Effective mass along ∇x from the ground state's density, in a body-centred cubic lattice with space group I23

In the infinite continuum, H = −∇² + (∇²√ρ)/√ρ has ground state √ρ, where

ρ = 1 + 0.5 C₁ − 0.06 C₂
C₁ = sin 2x sin y sin z + cyclic
C₂ = cos(3x + y) + cos(3x − y) + cyclic

For small k along ∇x the lowest band is φ|k|². Bound φ = m/m*, which is also a mean-field condensate's superfluid fraction at this density. “+ cyclic” adds the two images, under x → y → z → x, of all the terms before it in its sum.

Bounds are rounded outwards (lower ones down, upper ones up). Percentages come from the printed numbers.

For periodic u, the state √ρ exp(iκ(x + u)) has energy κ²J, where J = ⟨ρ|∇(x + u)|²⟩ is a mean over the cell. The best u is exact to order κ², so φ = min J. Subdividing the cell proves 0.19 ≤ ρ ≤ 2.16, so φ ≥ 0.19. By Cauchy–Schwarz, any conserved current also gives a lower bound. A uniform one gives φ ≥ 1/⟨1/ρ⟩ ≥ 0.87, and straight streamlines (Leggett) the mean of each line's harmonic mean, φ ≥ 0.88. At fixed x, ρ averages to 1, so no u(x) improves on φ ≤ 1.

Any u has a residual r = ∇·ρ∇(x + u), and correcting it would lower J by exactly ⟨r (−∇·ρ∇)⁻¹ r⟩. Replacing ρ there by its extremes puts the minimum between J − R/0.19 and J − R/2.16, where R = ⟨r (−∇²)⁻¹ r⟩. These 29 waves are needed, with −∇²f = tf:

wave | t | mean square
f₁ = cos 2x sin y sin z | 6 | 1/8
f₂ = cos x sin 2y sin z | 6 | 1/8
f₃ = cos x sin y sin 2z | 6 | 1/8
f₄ = sin 3x cos y | 10 | 1/4
f₅ = sin x cos 3z | 10 | 1/4
f₆ = sin x cos y | 2 | 1/4
f₇ = sin x cos z | 2 | 1/4
f₈ = sin x cos 2y cos z | 6 | 1/8
f₉ = sin x cos y cos 2z | 6 | 1/8
f₁₀ = sin 3x cos z | 10 | 1/4
f₁₁ = sin x cos 3y | 10 | 1/4
f₁₂ = cos 2x sin 2y sin 2z | 12 | 1/8
f₁₃ = sin 3x cos 2y cos z | 14 | 1/8
f₁₄ = cos 3x sin y sin 2z | 14 | 1/8
f₁₅ = sin 3x cos y cos 2z | 14 | 1/8
f₁₆ = sin x cos 3y cos 2z | 14 | 1/8
f₁₇ = sin x cos 2y cos 3z | 14 | 1/8
f₁₈ = sin 4x | 16 | 1/2
f₁₉ = sin 3x cos 3y | 18 | 1/4
f₂₀ = sin 3x cos 3z | 18 | 1/4
f₂₁ = cos x sin y sin 4z | 18 | 1/8
f₂₂ = sin 4x cos 2y | 20 | 1/4
f₂₃ = sin 4x cos 2z | 20 | 1/4
f₂₄ = sin 3x cos 3y cos 2z | 22 | 1/8
f₂₅ = sin 3x cos 2y cos 3z | 22 | 1/8
f₂₆ = sin 4x cos 2y cos 2z | 24 | 1/8
f₂₇ = cos 2x sin 4y sin 2z | 24 | 1/8
f₂₈ = cos 3x sin y sin 4z | 26 | 1/8
f₂₉ = cos 5x sin 2y sin z | 30 | 1/8

∇x·∇C₁ = 2 f₁ + f₂ + f₃ and ∇x·∇C₂ = −6 f₄ − 2 f₅. So u = 0 has r = f₁ + 0.5 f₂ + 0.5 f₃ + 0.36 f₄ + 0.12 f₅ and R = 1²×(1/8)/6 + 0.5²×(1/8)/6 + 0.5²×(1/8)/6 + 0.36²×(1/4)/10 + 0.12²×(1/4)/10 ≈ 0.03485, giving 0.816 ≤ φ ≤ 0.984, which gains nothing from below. Next vary u in f₁.

−∇·(C₁∇f₁) = (5/8) f₄ + (5/8) f₅ − (1/8) f₆ − (1/8) f₇ + (3/8) f₈ + (3/8) f₉ + (5/8) f₁₀ + (5/8) f₁₁ − (7/8) f₁₃ − (7/8) f₁₅ − (7/8) f₁₆ − (7/8) f₁₇ + f₁₈ − (9/8) f₁₉ − (9/8) f₂₀ − (5/4) f₂₂ − (5/4) f₂₃ + (11/8) f₂₄ + (11/8) f₂₅ + (3/2) f₂₆
−∇·(C₂∇f₁) = (1/2) f₂ − (1/2) f₃ − 2 f₁₂ − (5/2) f₁₄ + (7/2) f₂₁ + 5 f₂₇ + (11/2) f₂₈ + (13/2) f₂₉

With coefficient c₁, J = 1 − 0.25 c₁ + 0.75 c₁². Near its minimum, u = 0.17 f₁ has J ≈ 0.9792 and
r = −0.02 f₁ + 0.5051 f₂ + 0.4949 f₃ + 0.306875 f₄ + 0.066875 f₅ + 0.010625 f₆ + 0.010625 f₇ − 0.031875 f₈ − 0.031875 f₉ − 0.053125 f₁₀ − 0.053125 f₁₁ − 0.0204 f₁₂ + 0.074375 f₁₃ − 0.0255 f₁₄ + 0.074375 f₁₅ + 0.074375 f₁₆ + 0.074375 f₁₇ − 0.085 f₁₈ + 0.095625 f₁₉ + 0.095625 f₂₀ + 0.0357 f₂₁ + 0.10625 f₂₂ + 0.10625 f₂₃ − 0.116875 f₂₄ − 0.116875 f₂₅ − 0.1275 f₂₆ + 0.051 f₂₇ + 0.0561 f₂₈ + 0.0663 f₂₉.
Then R ≈ 0.01437 (its largest parts being 37% from f₂, 36% from f₃ and 16% from f₄), so 0.903 ≤ φ ≤ 0.973. The best u has the symmetry of ∇x·∇ρ, and all such waves up to a cutoff give:

symmetrized waves in u | J ≤ | φ ≥ | φ ≤ | width/(1 − φ) | time
19 with t ≤ 10 | 0.967 | 0.954 | 0.966 | 33% | 1 ms
43 with t ≤ 18 | 0.9652 | 0.9595 | 0.9647 | 14% | 2 ms
106 with t ≤ 34 | 0.96409 | 0.96324 | 0.96402 | 2.2% | 3 ms
238 with t ≤ 58 | 0.963914 | 0.963821 | 0.963906 | 0.24% | 5 ms
368 with t ≤ 78 | 0.963896 | 0.963872 | 0.963894 | 0.061% | 8 ms

So 1.037458 ≤ m*/m ≤ 1.037483. Second order in ρ − 1 gives 1 − 0.03485, which is provably too high, by about 3.5% of 1 − φ.

Changing the modulation gives:

ρ | second order | certified φ
1 + 0.25 C₁ − 0.03 C₂ | 0.9913 | [0.9913, 0.9914]
1 − 0.25 C₁ + 0.03 C₂ | 0.9913 | [0.9908, 0.9909]
1 − 0.06 C₂ | 0.9964 | [0.9963, 0.9964]